Free energy of the hard-core lattice gas on the square lattice

The infinite square lattice has a site at each integer (x,y). Bonds join sites that differ by (1,0) or (0,1). Each site holds n = 0 or 1 particles. The Boltzmann weight has a factor (1 − nᵢnⱼ) for each bond and 4^nᵢ for each site. Bound κ = lim Z^(1/N), where Z sums these weights on a rectangle of N sites with free boundaries. The free energy per site is −kT ln κ.

Bounds are rounded outwards (lower ones down, upper ones up), and the gaps between them come from the printed numbers.

Let λₙ and μₙ be the growth factors of Z per row on an open strip and on a cylinder, with rows of n sites. Building Z column by column instead uses a matrix S that is symmetric, because the weights are mirror symmetric. Rayleigh's principle for S, with half of a strip as trial vector, gives κ^(n−m) ≥ λₙ/λₘ for odd m < n, and tr Sⁿ gives κⁿ ≤ μₙ for even n (Calkin–Wilf).

Each growth factor is the top eigenvalue of a transfer matrix T. Rows equivalent under spatial symmetry form one class. Entry (i, j) sums the weights of all rows of class j that can follow one of class i. Rows that are forbidden, or that nothing can follow, are left out.

Strip of 1, on 0, 1: T = [1 4; 1 0], so λ₁ = (1 + √17)/2 ≈ 2.5616.
Strip of 2, on 00, 01: T = [1 8; 1 4], so λ₂ = (5 + √41)/2 ≈ 5.7016. Closing it changes nothing, so μ₂ = λ₂.
Strip of 3, on 000, 001, 010, 101: T = [1 8 4 16; 1 4 4 0; 1 8 0 16; 1 0 4 0] maps (54, 25, 41, 17) to (690, 318, 526, 218), so 318/25 ≤ λ₃ ≤ 526/41. Numerically, λ₃ ≈ 12.792.
Cylinder of 3, on 000, 001: T = [1 12; 1 8], so μ₃ = (9 + √97)/2 ≈ 9.4244.
Strip of 4, on 0000, 0001, 0010, 0101, 1001: T = [1 8 8 32 16; 1 4 8 16 0; 1 8 4 16 16; 1 4 4 16 0; 1 0 8 0 0] maps (55, 30, 36, 25, 12) to (1575, 863, 1031, 719, 343), so 343/12 ≤ λ₄ ≤ 863/30. Numerically, λ₄ ≈ 28.714.
Cylinder of 4, on 0000, 0001, 0101: T = [1 16 32; 1 12 16; 1 8 16] has the characteristic factor x³ − 29x² + 44x + 64, so μ₄ ≈ 27.303.
Strip of 5, on 00000, 00001, 00010, 00100, 00101, 01001, 01010, 10001, 10101: T = [1 8 8 4 32 32 16 16 64; 1 4 8 4 16 16 16 0 0; 1 8 4 4 32 16 0 16 64; 1 8 8 0 0 32 16 16 0; 1 4 8 0 0 16 16 0 0; 1 4 4 4 16 16 0 0 0; 1 8 0 4 32 0 0 16 64; 1 0 8 4 0 0 16 0 0; 1 0 8 0 0 0 16 0 0] maps (28, 13, 20, 15, 10, 8, 17, 8, 7) to (1776, 860, 1296, 948, 640, 508, 1088, 520, 460), so 948/15 ≤ λ₅ ≤ 860/13. Numerically, λ₅ ≈ 64.490.
Strip of 6, on 000000, 000001, 000010, 000100, 000101, 001001, 001010, 010001, 010010, 010101, 100001, 100101: T = [1 8 8 8 32 32 32 32 16 128 16 128; 1 4 8 8 16 16 32 16 16 64 0 0; 1 8 4 8 32 32 16 16 0 64 16 128; 1 8 8 4 16 16 16 32 16 64 16 64; 1 4 8 4 16 0 16 16 16 64 0 0; 1 4 8 4 0 16 16 16 16 0 0 0; 1 8 4 4 16 16 16 16 0 64 16 64; 1 4 4 8 16 16 16 16 0 64 0 0; 1 8 0 8 32 32 0 0 0 0 16 128; 1 4 4 4 16 0 16 16 0 64 0 0; 1 0 8 8 0 0 32 0 16 0 0 0; 1 0 8 4 0 0 16 0 16 0 0 0] maps (43, 23, 29, 27, 19, 11, 22, 18, 17, 16, 10, 7) to (6291, 3351, 4239, 3879, 2715, 1563, 3203, 2611, 2459, 2327, 1467, 1007), so 1563/11 ≤ λ₆ ≤ 1467/10. Numerically, λ₆ ≈ 144.89.
Cylinder of 6, on 000000, 000001, 000101, 001001, 010101: T = [1 24 96 48 128; 1 20 64 32 64; 1 16 48 16 64; 1 16 32 32 0; 1 12 48 0 64] maps (57, 35, 29, 15, 26) to (7729, 4757, 3913, 2025, 3533), so 3913/29 ≤ μ₆ ≤ 4757/35. Numerically, μ₆ ≈ 135.48.
Cylinder of 8, on 00000000, 00000001, 00000101, 00001001, 00010001, 00010101, 00100101, 01010101: T = [1 32 128 128 64 512 512 512; 1 28 96 96 48 320 320 256; 1 24 80 64 32 256 192 256; 1 24 64 80 32 128 256 0; 1 24 64 64 48 256 128 256; 1 20 64 32 32 256 64 256; 1 20 48 64 16 64 192 0; 1 16 64 0 32 256 0 256] maps (22, 14, 11, 6, 11, 10, 4, 9) to (15126, 9358, 7606, 4198, 7350, 6670, 2798, 6166), so 6670/10 ≤ μ₈ ≤ 4198/6. Numerically, μ₈ ≈ 678.86.

Each eigenvalue lies between a Rayleigh quotient and the largest ratio (Tv)ᵢ/vᵢ of a positive vector (Collatz–Wielandt), and what follows uses those enclosures unrounded, or the exact values. The table skips some odd n, takes the best m, and gives the least gap so far in ln κ over the estimated entropy, Δ ≈ 0.29 per site.
n | m | κ ≥ | κ ≤ | gap/Δ | time
2 | 1 | 2.2258 | 2.3878 | 24% | <0.01 s
3 | 1 | 2.2346 | – | 23% | <0.01 s
4 | 3 | 2.2446 | 2.2859 | 6.3% | <0.01 s
5 | 3 | 2.2453 | – | 6.2% | <0.01 s
6 | 5 | 2.2467 | 2.2663 | 3.0% | <0.01 s
8 | 7 | 2.2478 | 2.2593 | 1.8% | <0.01 s
10 | 9 | 2.2484 | 2.2561 | 1.2% | <0.01 s
12 | 11 | 2.2488 | 2.2543 | 0.84% | 0.02 s
14 | 13 | 2.2491 | 2.2533 | 0.64% | 0.1 s
16 | 15 | 2.2493 | 2.2526 | 0.51% | 0.6 s

Parity matters here: μ₃^(1/3) = 2.112 is below κ.

Altogether 0.8106 ≤ ln κ ≤ 0.8121. With all weights raised to the powers 1 ∓ 0.1, μ₁₆ gives κ ≤ 2.1414 and κ ≤ 2.3764. As ln κ is convex in that power, chords to κ ≥ 2.2493 bound its slope, the mean log weight per site: 0.491 ≤ ⟨ln w⟩ ≤ 0.550. So the entropy has 0.260 ≤ ln κ − ⟨ln w⟩ ≤ 0.322.